Contact forces on a line: energy bounds for AAAABC with masses 1 : 1 : 6

Particles on a continuous line, at zero total momentum, have H = Σpᵢ²/2mᵢ − Σgᵢⱼ δ(xᵢ − xⱼ), with ħ = 1, masses m_A = 1, m_B = 1 and m_C = 6, and couplings g_AA = 0, g_AB = 3, g_AC = 2 and g_BC = 2. Like particles are bosons. Bound the bottom E of the spectrum of AAAABC, and test its stability.

Bounds given as decimals are rounded outwards (lower ones down, upper ones up), and decimal values of ε down. Percentages come from the printed numbers.

Pairs. If the kinetic energy is shared out as Σaᵢⱼpᵢⱼ², with pᵢⱼ conjugate to xᵢ − xⱼ, each attractive pair contributes at least −g²/4a. With μ the reduced mass, the naive a = 1/(10μ) drops the pairs' overall motion, and Hall and Post's a = (mᵢ + mⱼ)/(2μΣm) does not. Their optimized version also mixes spectators' momenta into each pᵢⱼ (particles are numbered alphabetically). Percentages are gaps to the best upper bound, relative to its size.
The attractive pairs AB, AC and BC get a = (1/5, 7/60, 7/60) and E ≥ 4 × (−45/4) + 4 × (−60/7) − 60/7 = −615/7 (212%), or a = (2/11, 49/132, 49/132) and E ≥ 4 × (−99/8) + 4 × (−132/49) − 132/49 = −6171/98 (124%). With p₁₅ = (p₁ − p₅)/2 − (43/216)(p₂ + p₃ + p₄) − (5/36)p₆, p₁₆ = (p₁ − p₆)/2 − (32/87)(p₂ + p₃ + p₄) − (17/58)p₅ and p₅₆ = (p₅ − p₆)/2 − (7/38)(p₁ + p₂ + p₃ + p₄), the shares can be a = (0.5320, 0.3185, 0.2512), rounded down, and E ≥ −33.46 (19%).

Orderings. Cut space into the orderings of the particles, and split each contact's g into shares y and y′ for the two orderings that meet there. In one ordering, give the particles numbers u that step up by y from left to right. Completing the squares |∂ᵢΨ + 2mᵢuᵢΨ|², with Σmu shifted to 0, absorbs those shares and leaves the energy ε = −2[Σmu² − (Σmu)²/Σm], so E ≥ min ε. One choice is y = g/2. Another is Barta's, 2mᵢuᵢ = −∂ᵢ ln ψ for ψ = exp(−Σκᵢⱼ|xᵢ − xⱼ|) with κ = μg, and then ε is ψ's local energy. Mirror images are counted together.
Here κ = 0 (AA), 3/2 (AB), 12/7 (AC) and 12/7 (BC).
ordering | ε for y = g/2 | 2mu from ψ | its ε
AAAABC | −30 | −45/14, −45/14, −45/14, −45/14, 30/7, 60/7 | −3525/98
AAAACB | −92/11 | −45/14, −45/14, −45/14, −45/14, 36/7, 54/7 | −5157/98
AAABAC | −735/11 | −45/14, −45/14, −45/14, 9/7, −3/14, 60/7 | −1101/49
AAABCA | −344/11 | −45/14, −45/14, −45/14, 9/7, 36/7, 45/14 | −1161/49
AAACAB | −225/11 | −45/14, −45/14, −45/14, 12/7, 3/14, 54/7 | −4461/98
AAACBA | −225/11 | −45/14, −45/14, −45/14, 12/7, 33/7, 45/14 | −1569/49
AABAAC | −573/11 | −45/14, −45/14, −12/7, −3/14, −3/14, 60/7 | −1761/98
AABACA | −665/11 | −45/14, −45/14, −12/7, −3/14, 36/7, 45/14 | −1881/98
AABCAA | −309/11 | −45/14, −45/14, −12/7, 12/7, 45/14, 45/14 | −2193/98
AACAAB | −213/11 | −45/14, −45/14, −12/7, 3/14, 3/14, 54/7 | −3957/98
AACABA | −45 | −45/14, −45/14, −12/7, 3/14, 33/7, 45/14 | −1317/49
ABAAAC | −375/11 | −45/14, −33/7, −3/14, −3/14, −3/14, 60/7 | −1101/49
ABAACA | −443/11 | −45/14, −33/7, −3/14, −3/14, 36/7, 45/14 | −1161/49
ACAAAB | −185/11 | −45/14, −36/7, 3/14, 3/14, 3/14, 54/7 | −3645/98
BAAAAC | −141/11 | −54/7, −3/14, −3/14, −3/14, −3/14, 60/7 | −3525/98
Halving is limited by AAABAC, where u = (0, 0, 0, 3/2, 3, 4) and E ≥ −2[429/4 − (57/2)²/11] = −735/11 (138%). Barta's choice is limited by AAAACB, and gives E ≥ −5157/98 (87%).

Best shares. Maximizing min ε, with y + y′ ≥ g at each contact, is a convex problem, whose solution is rounded here. The last column compares its multipliers with the orderings' probabilities in the best one-term trial state, each rounded so that they add up to 1.
ordering | y | ε | probability
AAAABC | 0, 0, 0, 2.54, −0.2 | −28.63 | 0.028 / 0.026
AAAACB | 0, 0, 0, 1.69, 2.2 | −28.75 | 0.053 / 0.038
AAABAC | 0, 0, 1.58, 0.46, 0.63 | −28.74 | 0.030 / 0.035
AAABCA | 0, 0, 1.85, 0.42, 1.37 | −28.79 | 0.084 / 0.090
AAACAB | 0, 0, 1.43, 0.31, 2.56 | −28.72 | 0.080 / 0.058
AAACBA | 0, 0, 1.63, 1.58, 0.44 | −28.80 | 0.112 / 0.106
AABAAC | 0, 0.74, 1.42, 0, 0.73 | −28.76 | 0.030 / 0.038
AABACA | 0, 0.92, 1.15, 0.48, 1.27 | −28.60 | 0.085 / 0.101
AABCAA | 0, 1.15, 1, 1.52, 0 | −28.81 | 0.126 / 0.136
AACAAB | 0, 1.21, 0.57, 0, 2.77 | −28.70 | 0.081 / 0.065
AACABA | 0, 1.37, 0.37, 1.85, 0.23 | −28.69 | 0.115 / 0.119
ABAAAC | −0.05, 2.26, 0, 0, 0.85 | −28.59 | 0.027 / 0.034
ABAACA | 0.08, 2.08, 0, 0.63, 1.15 | −28.77 | 0.077 / 0.088
ACAAAB | 1.02, 0.79, 0, 0, 2.92 | −28.70 | 0.054 / 0.048
BAAAAC | 3.05, 0, 0, 0, 0.98 | −28.68 | 0.018 / 0.018
So E ≥ −28.81, and with six decimals in y, E ≥ −28.73 (2.2%, 0.1 s).

Upper bounds. The state exp(−Σ c × gap between neighbours) is continuous if each rate c depends only on the two groups that the gap separates, and an ordering then has weight Π1/c, as does its mirror image.
Barta's ψ has c = 45/14 (A|AAABC), 54/7 (B|AAAAC), 60/7 (C|AAAAB), 45/7 (AA|AABC), 111/14 (AB|AAAC), 117/14 (AC|AAAB), 90/7 (BC|AAAA), 135/14 (AAA|ABC) and 57/7 (AAB|AAC), and the weighted mean of its ε gives E ≤ −27.45. Rates (3.6, 6.6, 9.4, 6.8, 7.8, 9.2, 12, 9.7, 8.7) give −28.01, and a sum of six such terms gives −28.12 (6.7 s).

Result. The same method bounds the fragments, whose energies are the break-up thresholds. For the whole cluster, −28.73 ≤ E ≤ −28.12. The thresholds obey E(AAABC) ≥ −21.43, E(AABC) + E(AA) ≥ −14.41, E(AAAAB) ≥ −10.51 and E(AAAB) + E(AC) ≥ −9.31, and the rest are no lower than the last, so AAAABC is stable by at least 6.6.